Gap of a frustration-free condensate with 4 modes

N bosons with annihilators a, b, c, d have the Hamiltonian H/N, where H = 2B₁†B₁ + B₂†B₂ + 2B₃†B₃ + B₄†B₄ + B₅†B₅ and
B₁ = a² − ab
B₂ = a² − 2ad
B₃ = a² − 4cd
B₄ = b² − 2bd
B₅ = b² − 4c²
Bound the least nonzero level Δ as N → ∞.

All bounds are rounded outwards (lower ones down, upper ones up). The percentage width comes from the printed bounds.

H is a sum of positive terms hᵢⱼ, one for each pair of particles. On monomials in the creation operators it acts by differentiation, and is an integer matrix. Two particles: H = [[10,−2,−2,−8], [−4,2,0,0], [−4,0,4,0], [−16,0,0,32]] on a²,ab,ad,cd; H = [[4,−2,−8], [−4,4,0], [−8,0,32]] on b²,bd,c²; and H = 0 on any other pair. So a pair term has norm at most 36.853.

Upper bounds. A condensate φ on which every B vanishes has zero energy. Move one boson to an eigenvector of the weighted sum of ∇B∇Bᵀ/|φ|². That state is an eigenstate of H/N up to an error of order 1/√N, so each nonzero eigenvalue x is at least Δ. For example, by amplitudes a:b:c:d,
0:0:0:1 has [[4,0,0,0], [0,4,0,0], [0,0,32,0], [0,0,0,0]], x(x − 4)²(x − 32) = 0, so Δ ≤ 4.
2:2:1:1 has [[22,−4,−16,−20], [−4,14,−16,−4], [−16,−16,48,16], [−20,−4,16,32]]/5, x(25x³ − 580x² + 3524x − 5504) = 0, so Δ ≤ 2.436.

Lower bounds. H² sums products of pair terms that coincide (≥ 0), share one particle (T) or are disjoint (R ≥ 0). If T + tR ≥ κH for n particles and some fixed t, averaging over the n-subsets of N particles gives T + tR(n − 3)/(N − 3) ≥ κH(N − 2)/(n − 2). For large N the left side is at most H², so Δ ≥ κ/(n − 2).

Lower bounds on Δ as n grows. Knabe's version uses only the n-particle gap ε and the pair term's norm, and the other columns are κ/(n − 2):
n | largest matrix | gap ε of H ≥ | Knabe (ε − 36.853)/(n − 2) | t = 0 | t = 1 | t = 100 | seconds
3 | 19 | 0.267 | none | fails (≈ −32) | fails (≈ −32) | fails (≈ −32) | 0.02
4 | 34 | 1.297 | none | fails (≈ −17) | fails (≈ −15) | fails (≈ −4.1) | 0.02
5 | 55 | 3.208 | none | fails (≈ −11) | fails (≈ −8.8) | 2.26 | 0.02
7 | 119 | 9.867 | none | fails (≈ −6.6) | fails (≈ −3.7) | 2.397 | 0.05
10 | 285 | 20.73 | none | fails (≈ −3.8) | fails (≈ −0.025) | 2.416 | 0.3

So 2.416 ≤ Δ ≤ 2.436, a width of 0.82% of the upper bound. A worst state (uncertified) at n = 10, t = 100 has mean composition 38:39:10:13%, against 40:40:10:10% for the best condensate above.